Moment hierarchy for the spin-1 Heisenberg model on the simple cubic lattice

Spins 1 sit on the infinite simple cubic lattice. Its 3D cell has one site (A), and A(1,0,0) is A shifted by (1,0,0) cells. Each cell's three bonds are equivalent, with J = 1: A–A(1,0,0), A–A(0,1,0), A–A(0,0,1).
H = Σ J Sᵢ·Sⱼ counts each bond once, with ħ = 1. Bound the ground-state energy per site, e.

Bounds and proved ranges are rounded outwards (lower ends down, upper ends up), and a tiny safety margin can shift even round values. Gaps and percentages come from the printed numbers.

Let c be the mean of ⟨S·S⟩ over the bonds. Then e = 3c. Squares give a first bound. Their four-spin terms cancel by S×S = iS, and an unbonded pair is given its extreme S·S.
Let S be A's spin, and L the sum over A(1,0,0), A(−1,0,0), A(0,1,0), A(0,−1,0), A(0,0,1), A(0,0,−1). For U = −7S − L + iS×L and V = 7 + S·L,
  0 ≤ U†·U + V² = 147 + 39S·L + 3L².
On average S·L = 6c and L² ≤ 42, so 234c ≥ −273.
Multiplying by 1/78 gives e ≥ −3.5000.

Any state bounds e from above. These repeat a unit along the given cell vectors, perhaps with commuting or disjoint gates on top, so that interval arithmetic can evaluate them on the infinite lattice.
optimized unit | repeated by | e ≤
two unentangled spins | (1,1,0) (1,0,1) (0,1,1) | −3 + 10⁻⁶
two spins with 6 commuting gates exp(−iθSᶻSᶻ), one a bond, in local axes | (1,1,0) (1,0,1) (0,1,1) | −3.2601
one 8-site cluster | (2,0,0) (0,2,0) (0,0,2) | −3.1405
one 8-site cluster joined by two 3-site and one 2-site gate | (2,0,0) (0,2,0) (0,0,2) | −3.1998

The matrix ⟨P†Q⟩ over any list of operators is positive semidefinite in every state. A ground state averaged over symmetries keeps its energy, so entries can be equated under translations and 48 point operations, and many vanish or coincide by spin symmetries and time reversal. Optimizing over the remaining entries, or moments, is a semidefinite program, whose dual certificate is verified in interval arithmetic. The list is centred on A, with 1 included, and reach is the sum of an operator's sites' distances from the centre, in bonds. For example, with A, A(1,0,0), A(−1,0,0) as sites 0 to 2, the matrix's real part, summed over components, includes
P \ Q | S₀ | S₁ | S₂ | iS₀×S₁ | iS₀×S₂
S₀ | 2 | c | c | −c | −c
S₁ | c | 2 | ⟨S₁·S₂⟩ | c | 0
S₂ | c | ⟨S₁·S₂⟩ | 2 | 0 | c
iS₀×S₁ | −c | c | 0 | 4 − c − ⟨(S₀·S₁)²⟩ | 2⟨S₁·S₂⟩ − Re⟨(S₀·S₁)(S₀·S₂)⟩
iS₀×S₂ | −c | 0 | c | 2⟨S₁·S₂⟩ − Re⟨(S₀·S₁)(S₀·S₂)⟩ | 4 − c − ⟨(S₀·S₂)²⟩

rung | operators added (how many) | moments | e ≥ | relative gap to −3.2601 | seconds
1 | Sᵢ to reach 1 (7) | 3 | −6.0001 | 84% | <0.1
2 | Sᵢ to reach 3 (63) | 22 | −6.0001 | 84% | <0.1
3 | Sᵢ·Sⱼ on bonds to reach 5 (114) | 75 | −6.0001 | 84% | 0.1
4 | Sᵢ×Sⱼ on bonds to reach 5 (114) | 174 | −3.4287 | 5.2% | 0.7
5 | rank-2 SᵢSⱼ on bonds to reach 5 (114) | 174 | −3.4279 | 5.1% | 1
6 | products of spins two steps apart to reach 2 (99) | 374 | −3.3445 | 2.6% | 1
7 | three-spin products to reach 2 (60) | 408 | −3.3394 | 2.4% | 2
8 | Sᵢ to reach 4 (129); Sᵢ·Sⱼ on bonds to reach 7 (264); Sᵢ×Sⱼ on bonds to reach 7 (264); rank-2 SᵢSⱼ on bonds to reach 7 (264) | 871 | −3.3248 | 2.0% | 11
Rank 2 is the symmetric traceless part of the tensor product, and pairs two steps apart get all three products. Three-spin products live on connected triples, as Sᵢ(Sⱼ·Sₖ) and Sᵢ·(Sⱼ×Sₖ). The levels of a six-arm star require 6c ≥ −7, but rungs 1, 2 and 3 have −12.000, −12.000 and −12.000. Rung 4 has −6.857.

Starting from rung 7's −3.3394, each group of operators is either dropped or extended by one shell, and the extensions' gains were used to choose rung 8:
operators | e ≥ if dropped | next reach (how many) | moments | e ≥ if extended
Sᵢ | −3.4675 | 4 (129) | 514 | −3.3341
Sᵢ·Sⱼ on bonds | −3.3568 | 7 (264) | 529 | −3.3393
Sᵢ×Sⱼ on bonds | −3.4387 | 7 (264) | 644 | −3.3286
rank-2 SᵢSⱼ on bonds | −3.3394 | 7 (264) | 765 | −3.3394
products of spins two steps apart | −3.3541 | 4 (513) | 926 | −3.3349
three-spin products | −3.3445 | 3 (180) | 603 | −3.3319
Dropping Sᵢ costs most, 0.1281 or 162% of that rung's gap. Of the extensions that were run, that of Sᵢ×Sⱼ on bonds gains most, 0.0108 or 14% of that rung's gap.

Rung 8 raises the −3.5000 worked out above to −3.3248, with a separate certificate that isn't printed. So −3.3248 ≤ e ≤ −3.2601, which is 0.2601 to 0.3248 below the unentangled state's −3. Quantum Monte Carlo on 1000 sites at temperature 1/20 gives an uncertified −3.2989 ± 0.0005, 40% of the way from the lower bound to the upper. Minimizing and maximizing a mean under rung 7 and e ≤ −3.2601 bounds it too.
symmetry-averaged mean | rung 8, uncertified | proved range
S·S on A–A(1,1,0) (2 steps) | 0.928 | 0.816 to 0.989
S·S on A–A(2,0,0) (2 steps) | 0.904 | 0.739 to 0.987
S·S on A–A(1,1,1) (3 steps) | −0.911 | −1.047 to −0.723
S·S on A–A(2,1,0) (3 steps) | −0.899 | −1.017 to −0.721
S·S on A–A(2,1,1) (4 steps) | 0.892 | 0.671 to 0.988